Twelve neutrons in the 0k17/2 shell with a Gaussian force: bounds on the lowest I = 18 level

Twelve neutrons occupy one j = 17/2 orbit, a finite basis of 18 states. In MeV,
H = −2 n₀ − 1.14 n₂ − 0.52 n₄ − 0.26 n₆ − 0.11 n₈ + 0.12 n₁₂ + 0.24 n₁₄ + 0.38 n₁₆,
where n_J counts the pairs of angular momentum J = 0, 2, …, 16. The pair energies come, scaled and rounded, from an attraction ∝ exp(−r²/μ²) in even partial waves, and a repulsion half as strong in odd ones, with μ = 1 in units of the oscillator length. Bound E, the lowest of the 29 levels with total spin I = 18.

Bounds are rounded outwards (lower ones down, upper ones up), and the certificate's collected terms down. Gaps and percentages come from the printed numbers.

⟨H⟩ depends only on the mean n_J ≥ 0, so minimizing it under any conditions that every state obeys bounds E from below. There are 12·11/2 = 66 pairs, so E ≥ 66·(−2) = −132. Written as a sum over pairs, I² fixes X = 6 n₂ + 20 n₄ + 42 n₆ + 72 n₈ + 110 n₁₀ + 156 n₁₂ + 210 n₁₄ + 272 n₁₆ at I(I + 1) + 12·10·j(j + 1) = 342 + 9690 = 10032. These sum rules give −44.22, at n₀ = 495/17 and n₁₆ = 627/17.

The square of the rank-k multipole operator (k = 2, …, 17) can't be negative. Recoupled into pairs, it is G_k = 12 + 2 Σ R_k(J) n_J ≥ 0, with R_k(J) = −18{17/2 17/2 J; 17/2 17/2 k} (a 6j symbol). The six holes form pairs too. In a channel of w = 2J + 1 states, reordering the operators counts h_J = n_J + w(1 − 2·12/18) ≥ 0 of them, so n₀ ≥ 1/3, n₂ ≥ 5/3, n₄ ≥ 3, n₆ ≥ 13/3, n₈ ≥ 17/3, n₁₀ ≥ 7, n₁₂ ≥ 25/3, n₁₄ ≥ 29/3 and n₁₆ ≥ 11. With v particles unpaired (the seniority), the quasi-spin Casimir gives n₀ = (12 − v)(8 − v)/36. The levels divide into 5 with v = 4 and 24 with v = 6, so n₀ ≤ 8/9.

Of these 26 inequalities the minimum violates 16. Each step imposes the violated one that raises the bound most. Only the closest runners-up are named, and bounds come from the unrounded minima.
1. G₁₇ ≈ 12 − 2 n₀ − 1.4316 n₂ − 0.6507 n₄ − 0.1839 n₆ − 0.0311 n₈ − 0.003 n₁₀ − 0.0001 n₁₂ − 3×10⁻⁶ n₁₄ − 2×10⁻⁸ n₁₆ is −46.2 there. Imposing G₁₇ ≥ 0 gives E ≥ −3.85, at n₀ ≈ 5.94, n₁₀ ≈ 38.91 and n₁₆ ≈ 21.15. In its place, G₇ (which was −63) would give −14.50, G₃ (which was −62) would give −14.51 and n₀ ≤ 8/9 would give −20.92.
2. Imposing n₀ ≤ 8/9 gives E ≥ −1.49, at n₀ = 8/9, n₂ ≈ 6.49, n₈ ≈ 29.75 and n₁₆ ≈ 28.86. In its place, n₄ ≥ 3 would give −3.09, G₁₅ (which was −6.9) would give −3.14 and n₂ ≥ 5/3 would give −3.27.
3. Imposing n₄ ≥ 3 gives E ≥ −1.19, at n₀ = 8/9, n₂ ≈ 5.174, n₄ = 3, n₈ ≈ 27.730 and n₁₆ ≈ 29.207. In its place, G₁₄ (which was −10) would give −1.36.
4. Imposing n₁₂ ≥ 25/3 gives E ≥ −1.08, at n₀ = 8/9, n₂ ≈ 5.28, n₄ = 3, n₈ ≈ 22.75, n₁₂ = 25/3 and n₁₆ ≈ 25.74. In its place, G₁₄ (which was −7.7) would give −1.09.
5. G₅ ≈ 12 − 2 n₀ − 0.983 n₂ + 0.4206 n₄ + 0.8345 n₆ + 0.0042 n₈ − 0.7209 n₁₀ − 0.0181 n₁₂ + 0.707 n₁₄ − 0.9303 n₁₆ is −17.7 there. Imposing G₅ ≥ 0 gives E ≥ −1.01, at n₀ = 8/9, n₂ ≈ 5.37, n₄ = 3, n₈ ≈ 18.53, n₁₂ = 25/3, n₁₄ ≈ 13.23 and n₁₆ ≈ 16.64. In its place, n₆ ≥ 13/3 would give −1.01.
6. G₃ = 12 − (9044 n₀ + 7091 n₂ + 3241 n₄ − 994 n₆ − 3766 n₈ − 3595 n₁₀ − 329 n₁₂ + 3640 n₁₄ + 1904 n₁₆)/4522 is −1.97 there. Imposing G₃ ≥ 0 gives E ≥ −0.53, at n₀ = 8/9, n₂ ≈ 4.82, n₄ = 3, n₈ ≈ 19.43, n₁₂ = 25/3, n₁₄ ≈ 12.70 and n₁₆ ≈ 16.83. In its place, G₁₀ (which was −6.5) would give −0.95.
7. G₇ ≈ 12 − 2 n₀ − 0.2706 n₂ + 0.8762 n₄ − 0.1587 n₆ − 0.5775 n₈ + 0.556 n₁₀ − 0.1241 n₁₂ − 0.1484 n₁₄ − 0.4522 n₁₆ is −10.2 there. Imposing G₇ ≥ 0 gives E ≥ −0.12, at n₀ = 8/9, n₂ ≈ 4.55, n₄ = 3, n₈ ≈ 12.08, n₁₀ ≈ 8.31, n₁₂ = 25/3, n₁₄ ≈ 15.82 and n₁₆ ≈ 13.01. In its place, n₁₀ ≥ 7 would give −0.19.
8. Imposing n₆ ≥ 13/3 gives E ≥ −0.09, at n₀ = 8/9, n₂ ≈ 4.08, n₄ = 3, n₆ = 13/3, n₈ ≈ 9.17, n₁₀ ≈ 7.66, n₁₂ = 25/3, n₁₄ ≈ 12.88 and n₁₆ ≈ 15.65. In its place, G₁₄ (which was −2.0) would give −0.11.
Now all 26 hold, and G₁₇ is no longer tight. For a certificate, subtract the conditions with rounded multipliers, collect terms, and give all 66 pairs the lowest coefficient:
H ≥ H − 0.5122 (8/9 − n₀) − 0.09953 h₄ − 0.01394 h₁₂ − 0.1411 G₅ − 0.2485 G₃ − 0.03998 G₇ − 0.007666 h₆ − 0.004642 (X − 10032)
≥ 41.4062 − 0.6287 n₀ − 0.6287 n₂ − 0.6287 n₄ − 0.6287 n₆ − 0.6287 n₈ − 0.6287 n₁₀ − 0.6287 n₁₂ − 0.6287 n₁₄ − 0.6287 n₁₆
≥ 41.4062 − 66·0.6287 ≥ −0.09.
Leaving out one group at a time, the linear program falls to −3.43 without the odd-rank G_k, to −0.83 without seniority and to −0.42 without the hole pairs, and can spare the even-rank G_k.

Trial states in this sector bound E from above. One of greatest G₂, with n_J ≈ 0.65, 2.39, 4.55, 5.90, 7.02, 8.24, 9.75, 11.82, 15.68, gives E ≤ 1.26. The best I = 18 vector in 180 determinants (30 ms), with n_J ≈ 0.89, 2.73, 3.82, 5.39, 7.05, 8.64, 10.23, 12.19, 15.07, gives E ≤ 0.84. The best vector's excess of 0.93 MeV over −0.09 comes from the certificate's terms (multiplier times value in the unrounded state), led by 0.2485·1.72 for G₃ (46%), 0.1411·1.85 for G₅ (28%), 0.03998·2.82 for G₇ (12%), 0.09953·0.816 for h₄ (9%) and 0.01394·1.90 for h₁₂ (3%). The other 2% is rounding and smaller terms.

For O of the form a†a†a† (T1) or a†a†a (T2), the three-body terms of O†O + OO† ≥ 0 cancel, which leaves 46 matrix conditions on the n_J, of size ≤ 9. Step 8 violates 15, above all T2 at rank 11/2. That one implies −72 n₀ − 79 n₂ + 76 n₄ + 94 n₆ − 17 n₈ − 24 n₁₀ + 4 n₁₂ + 48 n₁₄ − 47 n₁₆ ≥ 0, where step 8 has −175, and this cut alone gives −0.07. With all 46, a minimum (uncertified) has n_J ≈ 0.89, 3.32, 3.48, 5.49, 6.93, 8.37, 9.90, 12.32, 15.29.
conditions | E ≥ | gap | time
sum rules | −44.22 | 3576% | <1 ms
linear program | −0.09 | 74% | 2 ms
+ T1 | −0.09 | 74% | 40 ms
+ T2 | 0.39 | 36% | 70 ms
Gaps to the upper bound are shares of the 1.26 MeV of binding below 2.10, the mean energy of all states. So 0.39 ≤ E ≤ 0.84 MeV, with the lower bound from the T2 row, whose own certificate isn't printed.

Adding ⟨H⟩ ≤ 0.84 and extremizing each n_J encloses its mean in the true lowest state.
J | linear program | + T1, T2
0 | 0.33 to 0.89 | 0.33 to 0.89
2 | 1.66 to 4.83 | 2.11 to 3.97
4 | 3.00 to 7.80 | 3.00 to 5.62
6 | 4.33 to 9.58 | 4.33 to 7.52
8 | 5.66 to 10.68 | 5.66 to 9.15
10 | 7.00 to 12.86 | 7.16 to 10.54
12 | 8.33 to 17.99 | 8.50 to 14.16
14 | 9.66 to 16.99 | 11.13 to 15.06
16 | 11.54 to 18.32 | 12.48 to 16.33